Nucleation of superconductivity at a surface in a reversing magnetic field

The linearized Ginzburg–Landau operator H = −∂²/∂x² + (−i∂/∂y − A(x))² acts in the continuum half-plane, with ∂ψ/∂x = 0 at x = 0. The field B = A′ is −2 for 0 < x < 0.5 and 1 for x > 0.5, and A(0) = 0. Enclose E, the bottom of the spectrum.

Bounds are rounded outwards (lower ones down, upper ones up), and the least values of G and the parabolas' minima are rounded down. Gaps come from the printed numbers.

Here A = −2x and x − 1.5 in turn. For ψ = e^(iky)f(x), the potential for f is (A − k)², with lowest level E(k).

From above, take f = 15 − 2x − x² on 0 < x < 3, and 0 elsewhere.
x | ∫f² | ∫f′² | ∫Af² | ∫A²f²
0 to 0.5 | 49913/480 | 19/6 | −48473/960 | 111371/3360
0.5 to 3 | 18875/96 | 485/6 | −22375/384 | 185375/2688
The best k is ⟨A⟩ ≈ −0.3618, with energy 0.2794 + 0.3397 − 0.1309, so E ≤ 0.489.

At k = −0.4, for any continuous F, expanding ∫(f′ + Ff)² ≥ 0 bounds E(k) by the least of G = F′ − F² + (A + 0.4)².
x | F | G | least
0 to 0.25 | 0.36x | 0.52 − 1.6x + 3.8704x² | 0.354
0.25 to 0.5 | 0.36x | 0.52 − 1.6x + 3.8704x² | 0.361
0.5 to 0.75 | 0.04 + 0.28x | 1.4884 − 2.2224x + 0.9216x² | 0.340
0.75 to 1 | −0.11 + 0.48x | 1.6779 − 2.0944x + 0.7696x² | 0.353
1 to 1.25 | −0.23 + 0.6x | 1.7571 − 1.924x + 0.64x² | 0.352
1.25 to 1.5 | −0.28 + 0.64x | 1.7716 − 1.8416x + 0.5904x² | 0.337
1.5 to 1.75 | −0.28 + 0.64x | 1.7716 − 1.8416x + 0.5904x² | 0.335
1.75 to 2 | −0.28 + 0.64x | 1.7716 − 1.8416x + 0.5904x² | 0.356
above 2 | −0.8 + 0.9x | 1.47 − 0.76x + 0.19x² | 0.710
The boundary term has the right sign, as F(0) = 0 ≥ 0, so E(−0.4) ≥ 0.335, against an uncertified estimate of 0.440.

Outside −3.5 ≤ k ≤ 2.5, |A − k| ≥ 2.5 for 0 ≤ x ≤ 0.5. Any zero of A − k then has 2.5 magnetic lengths of uniform field on each side. Cut out with Neumann ends, that oscillator starts above 0.98|B|, and the potential is higher everywhere else, so E(k) ≥ 0.98. In between, E(k) − k² is a minimum of functions linear in k, so it's concave and lies above its chords. Fine step potentials bound E(k) at each node:
k | E(k) ≥ | parabola below E back to the last node (rounded) | its minimum
−3.5 | 9.258 | – | –
−0.7 | 0.514 | k² + 1.0771k + 0.7780 | 0.514 at −0.7
−0.4 | 0.439 | k² + 0.8500k + 0.6190 | 0.438 at −0.43
−0.3 | 0.446 | k² + 0.7700k + 0.5870 | 0.438 at −0.39
0 | 0.545 | k² + 0.6300k + 0.5450 | 0.446 at −0.3
0.4 | 0.778 | k² + 0.1825k + 0.5450 | 0.545 at 0
1.2 | 0.991 | k² − 1.3338k + 1.1515 | 0.706 at 0.67
2.5 | 0.999 | k² − 3.6938k + 3.9836 | 0.572 at 1.85
The weakest stretch, −0.7 to −0.4, gives E ≥ 0.438.

Finite elements at k = −0.394 give E ≤ 0.439931. Adding nodes where the bound is weakest, with each E(k) bounded to five places:
nodes | weakest k | lower | gap/max abs(B) | seconds
2 | 0.19 | −4.4 | 2.4 | 0.4
4 | −0.51 | 0.28 | 0.080 | 0.7
7 | −0.33 | 0.4352 | 0.0024 | 1
10 | −0.39 | 0.439851 | 4.0e-5 | 2
With 10 nodes, the parabolas stay above the unrounded upper bound outside [−0.46, −0.38], so any minimizing k lies there.

At k = −0.394, ⟨x⟩ ≈ 0.84, ⟨(A − k)²⟩ ≈ 0.194 and E″ ≈ 1.5, and the regions hold 0.3506 and 0.6494 of the state (uncertified). The band dips at least 0.560 below the bulk Landau level 1.